Quantum Max Cut on a 2×6 grid

On 12 qubits, hᵢⱼ = (1 − SWAPᵢⱼ)/2 projects on a singlet. Bound the top eigenvalue λ of Σ hᵢⱼ over the 16 edges 1–2, 1–7, 2–3, 2–8, 3–4, 3–9, 4–5, 4–10, 5–6, 5–11, 6–12, 7–8, 8–9, 9–10, 10–11, 11–12.

Bounds are rounded outwards (lower ones down, upper ones up). Percentages come from the printed bounds, and the share of λ that the matching achieves is rounded down.

Any state's score bounds λ from below. A maximum cut, {1,3,5,8,10,12} | {2,4,6,7,9,11}, takes every edge, and scores 16/2 as a product state. Singlets on the matching 1–7, 2–8, 3–9, 4–10, 5–11, 6–12 leave 1/4 on the other edges, and score 6 + 10/4 = 8.5.

From above, a star of d edges has Σh ≤ (d+1)/2, so the positive parts of 2⟨h⟩ − 1 form a fractional matching. Its dual, yᵢ + yⱼ ≥ 1 with y = 1 on {2,4,6,7,9,11} (0 elsewhere), gives λ ≤ (16 + 6)/2 = 11.

Squares of Hermitian operators are nonnegative, and expand by h² = h and {hᵢⱼ, hᵢₖ} = (hᵢⱼ + hᵢₖ − hⱼₖ)/2. Images are under the 4 symmetries generated by (1 6)(2 5)(3 4)(7 12)(8 11)(9 10) and (1 7)(2 8)(3 9)(4 10)(5 11)(6 12).
  (3 − 2(h₁,₂ + h₁,₇))² = 9 − 6(h₁,₂ + h₁,₇) − 2h₂,₇, weight 1, 4 images
  (2 − (h₁,₂ + h₂,₃ + h₂,₈))² = 4 − 2(h₁,₂ + h₂,₃ + h₂,₈) − 0.5(h₁,₃ + h₁,₈ + h₃,₈), weight 3, 4 images
  (2 − (h₂,₃ + h₃,₄ + h₃,₉))² = 4 − 2(h₂,₃ + h₃,₄ + h₃,₉) − 0.5(h₂,₄ + h₂,₉ + h₄,₉), weight 3, 4 images
The weighted sum is ≥ 0, with constant 4×9 + 4×3×4 + 4×3×4 = 132. Dropping non-edges, each coefficient of −h should reach 12:
  1–2, 5–6, 7–8, 11–12: 6 + 3×2 = 12
  1–7, 6–12: 2×6 = 12
  2–3, 4–5, 8–9, 10–11: 2×3×2 = 12
  2–8, 5–11: 2×3×2 = 12
  3–4, 9–10: 2×3×2 = 12
  3–9, 4–10: 2×3×2 = 12
So λ ≤ 132/12 = 11.

Diagonalization certifies 10.60347 ≤ λ ≤ 10.60348. Measured from the lower end, the stars are 3.7% off and these squares 3.7%. At level k of a hierarchy, a semidefinite program finds the best sum of squares of degree-k polynomials in Paulis or swaps:
  Pauli level 1 (21 moments): λ ≤ 16.0001, 51% off
  swap level 1 (426 moments, 0.1 s): λ ≤ 10.6853, 0.77% off
  Pauli level 2 (426 moments, 0.3 s): λ ≤ 10.6153, 0.11% off
  swap level 1 plus products of two edges (1410 moments, 2 s): λ ≤ 10.60350, <0.001% off

Uncertified ⟨h⟩ at swap level 1 (in brackets, the top eigenstate), for one edge of each symmetry class: 0.68 (0.67) on 1–2, 0.78 (0.80) on 1–7, 0.60 (0.58) on 2–3, 0.67 (0.68) on 2–8, 0.64 (0.61) on 3–4, 0.69 (0.71) on 3–9.

Total spin 6 scores 0. For each lower total spin S, the top eigenvalue, and its bound from swap level 1 with ⟨hS²⟩ = S(S+1)⟨h⟩ imposed:
  S = 5, irrep [11,1], dimension 12 − 1 = 11: x/2 ≈ 2.866, where x² − 8x + 13 = 0; bound 2.881
  S = 4, irrep [10,2], dimension 66 − 12 = 54: 5.355; bound 5.577
  S = 3, irrep [9,3], dimension 220 − 66 = 154: 7.351; bound 7.707
  S = 2, irrep [8,4], dimension 495 − 220 = 275: 8.862; bound 9.231
  S = 1, irrep [7,5], dimension 792 − 495 = 297: 9.924; bound 10.224
  S = 0, irrep [6,6], dimension 924 − 792 = 132: 10.603; bound 10.684
Only S = 0 has a bound reaching λ.

By the printed squares alone, the matching achieves 8.5/11 ≥ 77.2% of λ.